Choosing moments to bound the energy of a cube in the Hubbard model

The eight sites have one orbital each, and the 12 bonds are 1–2–3–4, 5–6–7–8, 1–4, 1–5, 2–6, 3–7, 4–8 and 5–8. The Hamiltonian is H = −t Σ hᵢⱼ + U Σ nᵢ↑nᵢ↓, where hᵢⱼ = Σσ (c†ᵢσ cⱼσ + h.c.) hops along a bond. Here t = 1 and U = 4, so energies are in units of t.

E₀ is the lowest energy of this finite lattice model with eight electrons. Which of 10 families of constraints raise a lower bound on it most cheaply?

Bounds are rounded outwards (lower ones down, upper ones up, after a tiny safety margin that can shift even round values), and in the table of candidates, shares between 1.5% and 2% are rounded down. Unless stated otherwise, gaps and percentages come from the printed numbers.

The one-electron levels are ±3 and ±1 (three times), so eight free electrons close a shell below a gap of 2.000, at a total of −12.00. With the interaction, the best determinant found, which breaks spin symmetry with |n↑ − n↓| up to 0.73, gives E₀ ≤ −5.0274, and a Lanczos vector of spin 0 over 4900 determinants gives E₀ ≤ −5.9542. Their difference, 0.9268, serves as the correlation energy.

A ground state makes the matrix ⟨A†B⟩ positive semidefinite for A, B in any list of operators, and has ⟨A†(Σnᵢ − 8)⟩ = 0, so the least ⟨H⟩ under these conditions is a lower bound. The first list has 1, cᵢσ, nᵢ, nᵢ↑nᵢ↓, cᵢ↑cᵢ↓, the spins Sᵢ and their adjoints. Averaging over spin rotations, particle–hole conjugation and the 48 permutations of the sites that preserve H leaves 15 unknown moments, and the bound is −12.0001, which up to rounding is no better than dropping the interaction. No state has the optimal moments found. They make site 1 empty, single and double with probabilities p₀ = 0.000, p₁ = 1.000 and p₂ = 0.000, for which Cauchy–Schwarz limits √(⟨h₁₂⟩² + ⟨h₁₄⟩² + ⟨h₁₅⟩²) to √(8p₁)(√p₀ + √p₂) = 0.00, yet they have √(1.000² + 1.000² + 1.000²) = 1.73.

At site 1 the equations of motion are
  [c₁↑, H] = −c₂↑ − c₄↑ − c₅↑ + 4n₁↓c₁↑,
  [n₁↓c₁↑, H] = 4n₁↓c₁↑ − (n₁↓c₂↑ − S⁻₁c₂↓ + c†₂↓c₁↑c₁↓) − (n₁↓c₄↑ − S⁻₁c₄↓ + c†₄↓c₁↑c₁↓) − (n₁↓c₅↑ − S⁻₁c₅↓ + c†₅↓c₁↑c₁↓).
They suggest some of these 10 candidates, each taken together with adjoints, spin-rotated images and i ↔ j:
- Hubbard operators: nᵢ↓cᵢ↑ on the 8 sites
- bond hops: c†ᵢσ cⱼσ′ on the 12 bonds
- spin-dressed electrons: Sᶻᵢcⱼ↑ + S⁻ᵢcⱼ↓ on the 12 bonds
- pair-dressed holes: c†ⱼ↓cᵢ↑cᵢ↓ on the 12 bonds
- exchange operators: Sᵢ·Sⱼ on the 12 bonds
- spin twists: Sᵢ×Sⱼ on the 12 bonds
- distant spin dressings: Sᶻᵢcₖ↑ + S⁻ᵢcₖ↓ on the 12 pairs i, k two bonds apart
- distant pair dressings: c†ₖ↓cᵢ↑cᵢ↓ on the 12 pairs i, k two bonds apart
- three-site operators: the spin-½ parts of c†cc, one factor per site, on the 24 connected triples
- three-site density matrices: ρ ⪰ 0 on the 24 connected triples

Each round tries every candidate left. The table gives the share of the remaining gap that it closes, and in brackets the moments that it adds. Of those that close at least 2% and a third of the round's largest share, the best per added moment is kept. A row ends when its family is kept. We stop after six rounds. Figures for sets whose bounds aren't printed use unrounded values.

candidate | round 1 | round 2 | round 3 | round 4 | round 5 | round 6
Hubbard operators | 86% (3)
bond hops | 49% (16) | 0% (16) | 2% (15) | 0% (14) | 3% (1) | 9% (1)
spin-dressed electrons | 0% (8) | 55% (9)
pair-dressed holes | 31% (7) | 4% (9) | 1% (14) | 1% (17) | 14% (21)
exchange operators | 0% (6) | 0% (6) | 0% (6) | 0% (6) | 0% (6) | 0% (6)
spin twists | 0% (4) | 0% (4) | 5% (4) | 0% (4) | 0% (4) | 0% (4)
distant spin dressings | 0% (8) | 24% (10) | 39% (15)
distant pair dressings | 0% (9) | 2% (11) | 5% (16) | 4% (23) | 8% (23) | 13% (18)
three-site operators | 0% (76) | 10% (83) | 37% (97) | 28% (109)
three-site density matrices | 45% (24) | 0% (22) | 13% (19) | 1% (18) | 1.9% (12) | 5% (12)

round | added | moments | largest block | seconds for the kept set | E₀ ≥ | gap/correlation energy
1 | Hubbard operators | 18 | 4 | 0.03 | −6.8099 | 92%
2 | spin-dressed electrons | 27 | 8 | 0.03 | −6.3434 | 42%
3 | distant spin dressings | 42 | 12 | 0.07 | −6.1916 | 26%
4 | three-site operators | 151 | 30 | 0.5 | −6.1250 | 18%
5 | pair-dressed holes | 172 | 34 | 0.6 | −6.1006 | 16%
6 | bond hops | 173 | 34 | 0.3 | −6.0877 | 14%

The spin-dressed electrons work together with the Hubbard operators: they raise the bound by under 0.001 in round 1, but by 0.4665 in round 2. Once the Hubbard operators are in, the gain from bond hops falls from 2.955 to under 0.001. Leaving one family out of the final set multiplies its gap by 4.4 (Hubbard operators), 2.5 (spin-dressed electrons), 1.27 (distant spin dressings), 1.74 (three-site operators), 1.25 (pair-dressed holes) and 1.10 (bond hops).

Here are some uncertified moments of the optima found, beside the symmetry-averaged trial state's. Spin correlations are left out where the energy needn't fix them yet.

moment | round 1 | round 2 | round 6 | trial state
⟨n₁↑n₁↓⟩ | 0.098 | 0.110 | 0.117 | 0.126
⟨h₁₂⟩ | 0.828 | 0.822 | 0.821 | 0.831
⟨S₁·S₂⟩ | – | −0.287 | −0.221 | −0.211

The mean occupations per one-electron orbital, each rounded on its own, are:

level | round 1 | round 2 | round 6 | trial state
−3.000 | 1.949 | 1.912 | 1.902 | 1.910
−1.000 | 1.707 | 1.731 | 1.739 | 1.752
1.000 | 0.293 | 0.269 | 0.261 | 0.248
3.000 | 0.051 | 0.088 | 0.098 | 0.090

With the multipliers checked in interval arithmetic, the families kept give −6.0877 ≤ E₀ ≤ −5.9542. For other values of U, here is the bracket with the first list and Hubbard operators, and the share of it that one more family closes.

U | −8 | −2 | 1 | 2 | 8 | 16
E₀ ≤ | −35.467 | −16.478 | −10.118 | −8.478 | −3.467 | −1.877
E₀ ≥ | −36.628 | −16.791 | −10.206 | −8.791 | −4.628 | −2.739
bond hops | 0% | 0% | 0% | 0% | 0% | 0%
spin-dressed electrons | 9% | 27% | 52% | 56% | 54% | 58%
pair-dressed holes | 12% | 9% | 6% | 5% | 3% | 2%
exchange operators | 0% | 0% | 0% | 0% | 0% | 0%
spin twists | 0% | 0% | 0% | 0% | 0% | 0%
distant spin dressings | 5% | 15% | 24% | 24% | 24% | 19%
distant pair dressings | 7% | 7% | 5% | 4% | 1% | 0.2%
three-site operators | 12% | 10% | 9% | 9% | 10% | 6%
three-site density matrices | 0% | 0% | 0% | 0% | 0% | 1%